Sharing out the kinetic energy in H₈⁷⁺ as a piece of the simple cubic lattice

Nuclei 1–8, each of charge 1, are fixed at (0,0,0), (0,0,1), (0,1,1), (1,0,0), (1,1,1), (2,0,0), (2,0,1) and (2,1,1). An electron in ℝ³, at distances r₁, …, r₈ from them, has H = −½Δ − 1/r₁ − … − 1/r₈ in atomic units. How well do fragments of fewer than 8 nuclei bound its ground energy E from below?

Bounds are rounded outwards (lower ones down, upper ones up). Gaps, and the percentages of them closed, come from the printed bounds.

The point group C₂v makes the sites within {1,3,6,8}, {2,7} and {4,5} equivalent. The distances are
site | to 1 | to 2 | to 3 | to 4 | to 5 | to 6 | to 7 | to 8
1 | 0 | 1 | 1.41 | 1 | 1.73 | 2 | 2.24 | 2.45
2 | 1 | 0 | 1 | 1.41 | 1.41 | 2.24 | 2 | 2.24
4 | 1 | 1.41 | 1.73 | 0 | 1.41 | 1 | 1.41 | 1.73

If H is an average of Hamiltonians with charges on fewer sites, E is at least the average of their ground energies, since H's ground state is a trial state for each of these fragments. If each fragment's weight is shared among its images under C₂v, it's enough to match the total charges 4 on {1,3,6,8}, 2 on {2,7} and 2 on {4,5}. Single atoms do best with charge 8 each and the weights 1/2, 1/4 and 1/4, which gives E ≥ −32. For more sites, a search with linear programs picks weights, and charges in steps of 0.5. Beyond pairs it skips some sets of sites, favouring the most spread out. Pairs are certified in spheroidal coordinates, larger fragments by Birman–Schwinger.

With nearest-neighbour pairs:
−½Δ − 4/r₁ − 4/r₂ (sites 1 apart) ≥ −12.74, weight 1/2
−½Δ − 4/r₁ − 4/r₄ (sites 1 apart) ≥ −12.74, weight 1/2
The charges add up: (1/2)(4) + (1/2)(4) = 4 on {1,3,6,8}; (1/2)(4) = 2 on {2,7}; (1/2)(4) = 2 on {4,5}. So E ≥ −(1/2)(12.74) − (1/2)(12.74) ≥ −12.74.

With all pairs:
−½Δ − 4/r₁ − 4/r₇ (sites 2.24 apart) ≥ −9.81, weight 1/2
−½Δ − 4/r₁ − 4/r₈ (sites 2.45 apart) ≥ −9.65, weight 1/4
−½Δ − 4/r₄ − 4/r₅ (sites 1.41 apart) ≥ −11.08, weight 1/4
The charges add up: (1/2)(4) + (1/4)(8) = 4 on {1,3,6,8}; (1/2)(4) = 2 on {2,7}; (1/4)(8) = 2 on {4,5}. So E ≥ −(1/2)(9.81) − (1/4)(9.65) − (1/4)(11.08) ≥ −10.09.

With triples:
−½Δ − 2.5/r₁ − 2.5/r₃ − 3/r₇ (sites 1.41, 2.24, 2.24 apart) ≥ −6.84, weight 2/9
−½Δ − 2.5/r₁ − 2.5/r₅ − 2.5/r₆ (sites 1.73, 2, 1.73 apart) ≥ −6.37, weight 4/9
−½Δ − 3/r₁ − 3/r₅ − 3/r₆ ≥ −8.24, weight 1/9
−½Δ − 3/r₂ − 2.5/r₄ − 3/r₇ (sites 1.41, 2, 1.41 apart) ≥ −8.22, weight 2/9
The charges add up: (2/9)(5) + (4/9)(5) + (1/9)(6) = 4 on {1,3,6,8}; (2/9)(3) + (2/9)(6) = 2 on {2,7}; (4/9)(2.5) + (1/9)(3) + (2/9)(2.5) = 2 on {4,5}. So E ≥ −(2/9)(6.84) − (4/9)(6.37) − (1/9)(8.24) − (2/9)(8.22) ≥ −7.10.

With quadruples:
−½Δ − 2/r₁ − 2/r₃ − 2/r₆ − 2/r₈ (sites 1.41, 2, 2.45, 2.45, 2, 1.41 apart) ≥ −5.84, weight 1/2
−½Δ − 2/r₂ − 2/r₄ − 2/r₅ − 2/r₇ (sites 1.41, 1.41, 2, 1.41, 1.41, 1.41 apart) ≥ −7.03, weight 1/2
The charges add up: (1/2)(8) = 4 on {1,3,6,8}; (1/2)(4) = 2 on {2,7}; (1/2)(4) = 2 on {4,5}. So E ≥ −(1/2)(5.84) − (1/2)(7.03) ≥ −6.44.

All 8 nuclei together, with 11 Sturmian shells each, give −6.0296 ≤ E ≤ −6.0243 in 1.7 s. Gaps are measured from −6.0243.
fragments | site sets tried | lower | gap/(−E) | previous gap closed | added time
atoms | 3 | −32 | 431% | – | –
nearest-neighbour pairs | 2 | −12.74 | 111% | 74% | 60 ms
all pairs | 10 | −10.09 | 67% | 39% | 0.3 s
triples | 9 | −7.10 | 18% | 74% | 23 s
quadruples | 11 | −6.44 | 6.9% | 61% | 14 s

By weight, the chosen pairs are 2.09 apart, against 1.59 over all 28 pairs. Searching again without one pair and its equivalents takes −10.09 to −10.11 for {1,8}, −10.11 for {4,5} and −10.11 for {1,7}. The pair bound lets each fragment choose its own state, with these uncertified moments:
state | ⟨−½Δ⟩ | ⟨1/r⟩ at 1,3,6,8 | ⟨1/r⟩ at 2,7 | ⟨1/r⟩ at 4,5
{1,7}, charges 4, 4 | 7.89 | 2.21 | 2.21 | –
{1,8}, charges 4, 4 | 7.94 | 2.20 | – | –
{4,5}, charges 4, 4 | 7.24 | – | – | 2.29
all 8 | 1.2 | 0.825 | 0.873 | 1.11
On average they pay 7.74 of kinetic energy for 17.8 of attraction, where the real state pays 1.2 for 7.2.

The nuclei repel by at least 19.36, so the −12.74 from nearest-neighbour pairs, unlike the atoms' bound, puts this geometry above −0.5, the energy of hydrogen and 7 distant bare nuclei.